Barta's bound for the Heisenberg model on an 11-site fragment of the square lattice

For 11 spins 1/2, H = Σ Sᵢ·Sⱼ over 14 bonds: 1–4, 2–3, 2–5, 3–4, 3–6, 4–7, 5–6, 5–9, 6–7, 6–10, 7–11, 8–9, 9–10, 10–11. Bound the lowest energy E with total Sᶻ = 1/2, and the step from E to the lowest energy with Sᶻ = 3/2.

Bounds are rounded outwards (lower ones down, upper ones up) unless marked “about”. Errors and the step's range come from the printed bounds.

Rotating the sublattice {2,4,6,9,11} by π about z (Marshall) makes every exchange element −1/2, so E ≥ min Hψ/ψ for any ψ > 0 on the 462 configurations with 5 spins down. By Lieb–Mattis the ground state has spin (6 − 5)/2 = 1/2, so E is its energy. If a counts antiparallel bonds, ψ = 1 has Hψ/ψ = 3.5 − a. As a is at most 14 and averages 14×2×5×6/(11×10) = 84/11, −10.5 ≤ E ≤ −4.136.

Take ψ = tᵃ with t = 1.33. Exchanging an antiparallel bond's spins adds −½t^(the change in a) to the diagonal energy. The worst configuration at each a:
a | configurations | down spins of the worst | Hψ/ψ
14 | 1 | {2,4,6,9,11} | −3.5 − ½(2t⁻² + 4t⁻³ + 4t⁻⁴ + 4t⁻⁵) ≥ −6.036
13 | 2 | {1,3,5,7,10} | −3 − ½(3t⁻² + 4t⁻³ + 2t⁻⁴ + 4t⁻⁵) ≥ −5.499
12 | 2 | {2,4,6,8,11} | −2.5 − ½(t² + 2t⁻¹ + t⁻² + 4t⁻³ + 2t⁻⁴ + 2t⁻⁵) ≥ −5.829
11 | 22 | {1,2,6,7,9} | −2 − ½(t + 2 + 3t⁻¹ + 2t⁻² + 2t⁻³ + t⁻⁴) ≥ −5.943
10 | 35 | {2,4,7,9,10} | −1.5 − ½(2t + 4 + 4t⁻¹) ≥ −6.334
9 | 62 | {2,3,4,9,11} | −1 − ½(t⁵ + t + 2 + 2t⁻¹ + 3t⁻²) ≥ −6.346
8 | 120 | {1,5,6,7,8} | −0.5 − ½(2t³ + 2t + 4) ≥ −6.183
7 | 106 | {2,3,4,8,11} | −½(t⁵ + t³ + t² + t + 2 + t⁻¹) ≥ −6.183
6 | 66 | {3,4,6,7,8} | 0.5 − ½(4t³ + 2t²) ≥ −5.975
5 | 32 | {2,3,5,6,7} | 1 − ½(t⁵ + t⁴ + t² + t + 1) ≥ −4.695
4 | 14 | {1,2,3,4,8} | 1.5 − ½(t⁵ + t⁴ + t³ + t²) ≥ −4.207
So E ≥ −6.346. Raising t worsens the row a = 9, and lowering it a = 10. Numerically, those values of a hold 16% and 18% of the true state's weight.

For comparison, H is the sum of the stars of 2, 3 and 4 bonds around {2,4,6,9,11}, with the minima −(2 + 2)/4, −(3 + 2)/4 and −(4 + 2)/4, so E ≥ −2×1 − 2×1.25 − 1.5 = −6.

The eigenvector certifies −5.53592 ≤ E ≤ −5.53591. Barta's and Rayleigh's bounds, each optimized, with parameters counted after symmetry and errors relative to that upper end:
  tᵃ (1 parameter): −6.334 (14%) and −5.276 (4.7%)
  a factor per bond and site (8 parameters): −5.874 (6.1%) and −5.446 (1.6%)
  + pairs at distance 2 (15 parameters): −5.809 (4.9%) and −5.488 (0.87%)
  + all pairs (19 parameters): −5.738 (3.7%) and −5.501 (0.63%)
Rayleigh's best t is about 1.427, and at its unrounded value Barta's bound is about −7.5.

With 4 spins down, such functions give [−5.031, −4.83]. So by them alone the step lies between −5.031 + 5.501 = 0.47 and −4.83 + 5.738 = 0.908. That sector's eigenvector certifies [−4.84255, −4.84254], and the two eigenvectors narrow the difference to [0.69336, 0.69338].